Nine strictly correlated electrons in an exponential dot

In the continuous plane, nine electrons have a density ρ ∝ exp(−2r). Pairs at distance d repel with w = 1/d − 1/√(d² + 16). V is the least mean repulsion of any plan, a joint distribution of the 9 positions with density ρ.

Bounds on V are rounded outwards (lower ones down, upper ones up), and percentages come from the printed numbers unless stated otherwise.

A first bound uses only ∫r²ρ = 9·1.5 = 13.5. As Σ_{i<j} d² = 9Σ|r_i|² − |Σr_i|², the mean d² of the 36 pairs is at most (1/4)·13.5 = 3.375, and since w is falling and convex in d², V is at least 36 times w at that d²: V ≥ 11.4.

Upper bounds. The mean number N(r) within r is 1, 2, … at r = 0.283, 0.443, 0.594, 0.753, 0.931, 1.14, 1.43, 1.88. Cut ρ into 1800 thin annuli of equal weight, deal them into 200 equally likely configurations, optimize each one's angles and rotate it at random. Placing electrons at N(r) = t, 1 + t, 2 + t, … for 0 < t < 1 gives V ≤ 21.193, the zigzag t, 2 − t, 2 + t, 4 − t, 4 + t, … gives 21.023, and annealing the deal gives 20.985 (7 s).

Lower bounds. Suppose w ≥ g = u(r) + u(r′) + Σ_{l≤L} K_l(r, r′) cos lθ at all radii and mutual angles θ, where each kernel K_l is positive semidefinite. Summed over all pairs and self-pairs, its term is a sum of squared multipole moments, which average at least those of ρ (zero for l > 0). So V ≥ 8∫ρu + ½∬ρρK₀ − ½Σ∫ρK_l(r, r). A semidefinite program finds g in 18 radial splines, and interval arithmetic checks it everywhere, lowering it slightly where needed. Gaps to the best plan are relative to its repulsion:
L | unknowns | V ≥ | gap | time | g at r = r′ = 0.84
0 | 171 | 14.829 | 29% | 4 s | 0.365
1 | 342 | 19.482 | 7.2% | 7 s | 0.591 + 0.303 cos θ
2 | 513 | 20.673 | 1.5% | 7 s | 0.717 + 0.475 cos θ + 0.123 cos 2θ
3 | 684 | 20.936 | 0.23% | 9 s | 0.787 + 0.580 cos θ + 0.194 cos 2θ + 0.049 cos 3θ
4 | 855 | 20.945 | 0.19% | 11 s | 0.803 + 0.606 cos θ + 0.213 cos 2θ + 0.063 cos 3θ + 0.009 cos 4θ
6 | 1197 | 20.949 | 0.17% | 14 s | 0.801 + 0.604 cos θ + 0.211 cos 2θ + 0.061 cos 3θ + 0.007 cos 4θ + 0.001 cos 5θ
8 | 1539 | 20.952 | 0.16% | 22 s | 0.800 + 0.601 cos θ + 0.207 cos 2θ + 0.061 cos 3θ + 0.006 cos 4θ + 0.001 cos 5θ + 0.002 cos 7θ
12 | 2223 | no gain | 0.16% | 38 s | 0.800 + 0.601 cos θ + 0.207 cos 2θ + 0.061 cos 3θ + 0.006 cos 4θ + 0.001 cos 5θ + 0.002 cos 7θ
Terms of g under 0.0005 in size are left out.

So 20.952 ≤ V ≤ 20.985. What follows is uncertified. In the best plan, multipole fluctuations account for 6% of the unrounded gap (l = 0), 16% (l = 1), 8% (l = 2), 6% (l = 3) and 5% (l = 4). The rest is any other l, w − g on the plan's pairs, and discretization.

The bound's derivative approximates the Kantorovich potential v = δV/δρ; a trap −v would balance the repulsion. The last three columns are averages over the best plan, for an electron at r and for the count within r:
r | N(r) | ρ | v − v(2.9) | outward force | distance to nearest neighbour | count's variance
0.11 | 0.19 | 4.6 | 8.08 | 2.1 | 0.56 | 0.15
0.21 | 0.60 | 3.8 | 7.76 | 3.7 | 0.53 | 0.24
0.36 | 1.47 | 2.8 | 7.05 | 5.2 | 0.54 | 0.29
0.49 | 2.31 | 2.2 | 6.32 | 5.6 | 0.57 | 0.48
0.63 | 3.23 | 1.6 | 5.53 | 5.5 | 0.63 | 0.27
0.76 | 4.04 | 1.3 | 4.83 | 5.2 | 0.66 | 0.55
0.92 | 4.94 | 0.91 | 4.05 | 4.7 | 0.75 | 0.25
1.1 | 5.81 | 0.63 | 3.29 | 3.9 | 0.86 | 0.28
1.3 | 6.59 | 0.43 | 2.59 | 3.2 | 0.98 | 0.52
1.6 | 7.46 | 0.23 | 1.77 | 2.3 | 1.2 | 0.27
2.2 | 8.40 | 0.070 | 0.698 | 1.3 | 1.7 | 0.24
2.9 | 8.81 | 0.017 | 0 | 0.73 | 2.3 | 0.15

How closely the rounded series for g follow w at r = r′ = 0.84 (rounded and not yet lowered, they can slightly exceed it):
θ | w | L = 1 | L = 2 | L = 4 | L = 12
15° | 4.311 | 0.884 | 1.282 | 1.622 | 1.606
30° | 2.051 | 0.853 | 1.190 | 1.430 | 1.418
45° | 1.309 | 0.805 | 1.053 | 1.178 | 1.177
60° | 0.946 | 0.743 | 0.893 | 0.932 | 0.935
75° | 0.736 | 0.669 | 0.733 | 0.735 | 0.735
90° | 0.602 | 0.591 | 0.594 | 0.599 | 0.599
105° | 0.513 | 0.513 | 0.488 | 0.511 | 0.512
120° | 0.452 | 0.440 | 0.418 | 0.452 | 0.453
150° | 0.385 | 0.329 | 0.367 | 0.380 | 0.383
180° | 0.365 | 0.288 | 0.365 | 0.356 | 0.348

Each program's dual is a relaxed pair distribution. In any plan 9 + 2⟨Σ_{i<j} cos lθ⟩ is a mean square, but these distributions need to keep it nonnegative only for l ≤ L:
l | L = 1 | L = 2 | L = 4 | L = 12 | plan
1 | 0.2 | 0.3 | 0.4 | 0.4 | 0.6
2 | −54 | 1.3 | 0.5 | 0.4 | 0.5
3 | 28 | −41 | 5 | 5 | 5
4 | 60 | 38 | 5 | 2.9 | 2.2
5 | −19 | 6 | 18 | 19 | 14
6 | −22 | 37 | 17 | 15 | 10

Some of the plan's configurations, as radii and angles from the outermost, with their repulsion before rounding:
1.8 at 0°, 1.7 at 101°, 1.3 at 271°, 1.3 at 189°, 0.70 at 50°, 0.59 at 325°, 0.58 at 136°, 0.46 at 230°, 0.080 at 49°: repulsion 21.1
2.0 at 0°, 1.8 at 111°, 1.2 at 271°, 1.1 at 194°, 0.80 at 53°, 0.64 at 330°, 0.55 at 136°, 0.39 at 237°, 0.14 at 42°: repulsion 21.1
2.5 at 0°, 1.5 at 110°, 1.3 at 261°, 1.0 at 186°, 0.82 at 47°, 0.76 at 323°, 0.45 at 129°, 0.38 at 238°, 0.19 at 13°: repulsion 21.0
2.5 at 0°, 1.8 at 129°, 1.1 at 275°, 0.97 at 203°, 0.94 at 61°, 0.70 at 339°, 0.52 at 140°, 0.30 at 248°, 0.23 at 46°: repulsion 20.9
3.1 at 0°, 1.5 at 126°, 1.2 at 266°, 0.95 at 56°, 0.89 at 196°, 0.81 at 332°, 0.43 at 132°, 0.31 at 251°, 0.27 at 26°: repulsion 20.8